Relaxation rate of a birth–death process with cooperatively repressed production

A count n = 0, 1, 2, … rises by one at rate b(n) = 0.5n(n − 1) + 50/(n² + 9) (pairwise autocatalysis + cooperatively repressed production) and falls by one at rate d(n) = n(n − 1) + 3 min(n, 3) (pairwise competition + service). Bound the generator's gap Δ, with no cut-off on n.

Bounds are rounded outwards (lower ones down, upper ones up), and the constant B in Hardy's inequality is rounded up. Percentages come from the printed bounds.

For any observable f, the differences f(n+1) − f(n) decay under a tridiagonal matrix whose row n is −d(n), a(n) = b(n) + d(n+1), −b(n+1). Constants drop out, so its lowest level is Δ. A positive trial vector with successive ratios v(n) gives Chen's Barta-type bound Δ ≥ inf κ(n), κ = a(n) − d(n)/v(n−1) − b(n+1)v(n).
With v = 1, κ = (n⁵ + 2n⁴ + 19n³ + 18n² + 190n + 50)/[(n² + 9)(n² + 2n + 10)] for n ≥ 3, and runs 32/9, 67/13, 6.07, 34/9, 77/17, 5.36, …. Its least value is at n = 0, so Δ ≥ 32/9.

From π(n+1)/π(n) = b(n)/d(n+1), the equilibrium π runs 0.2209, 0.4091, 0.2557, 0.0826, 0.0227, 0.0063, …, with median 1. Hardy's inequality gives Δ ≥ 1/(4B), where B is the largest product of a tail's probability and the resistance Σ1/(πb) between it and the median. From the unrounded π, the largest on each side are 1/b(0) = 9/50 for n = 0 and 0.370 × 0.489 for n ≥ 2. So Δ ≥ 1/(4 × 0.181) ≥ 1.38.

To force κ ≥ x, take p(n) = b(n+1)v(n) from the pivots p(n) = a(n) − x − b(n)d(n)/p(n−1):
n | b | d | a | p at x = 4.7, rounded down | at 4.8, up
0 | 50/9 | 0 | 77/9 | 3.85 | 3.76
1 | 5 | 3 | 13 | 4.4 | 4.22
2 | 63/13 | 8 | 258/13 | 6.33 | 5.86
3 | 52/9 | 15 | 241/9 | 8.38 | 7.19
4 | 8 | 21 | 37 | 12.2 | 8.84
5 | 195/17 | 29 | 858/17 | – | 8.05
6 | 145/9 | 39 | 604/9 | – | −15.7
As p(4) ≥ b(5), continue with v = 1. Then κ(5 + j) − 4.7 ≥ (10j⁵ + 223j⁴ + 2056j³ + 9177j² + 18874j + 10090)/[10(j² + 10j + 34)(j² + 12j + 45)] ≥ 0, so Δ ≥ 4.7. The pivot −15.7 shows that a finite block has a level at or below 4.8, so Δ ≤ 4.8.

The same two tests, with x optimized:
pivots kept | tail v | Δ ≥ | Δ ≤ | width over the best upper bound | seconds
2 | 11/10 | 4.21 | 6.32 | 44% | 0.1
5 | 1 | 4.729 | 4.91 | 3.8% | 0.1
7 | 1 | 4.7429 | 4.784 | 0.87% | 0.1
9 | 1 | 4.7484 | 4.7573 | 0.19% | 0.1
11 | 1 | 4.74971 | 4.7516 | 0.040% | 0.1
14 | 1 | 4.75000 | 4.75019 | 0.0040% | 0.1
16 | 1 | 4.75003 | 4.75007 | <0.001% | 0.1

So 4.75003 ≤ Δ ≤ 4.75007, a width of under 0.001% of the upper bound. Hardy reaches 29% of that bound, and v = 1 reaches 75%. The test function n has ⟨b⟩/Var n ≈ 5.30/1.10, about 1.01 times that bound (uncertified).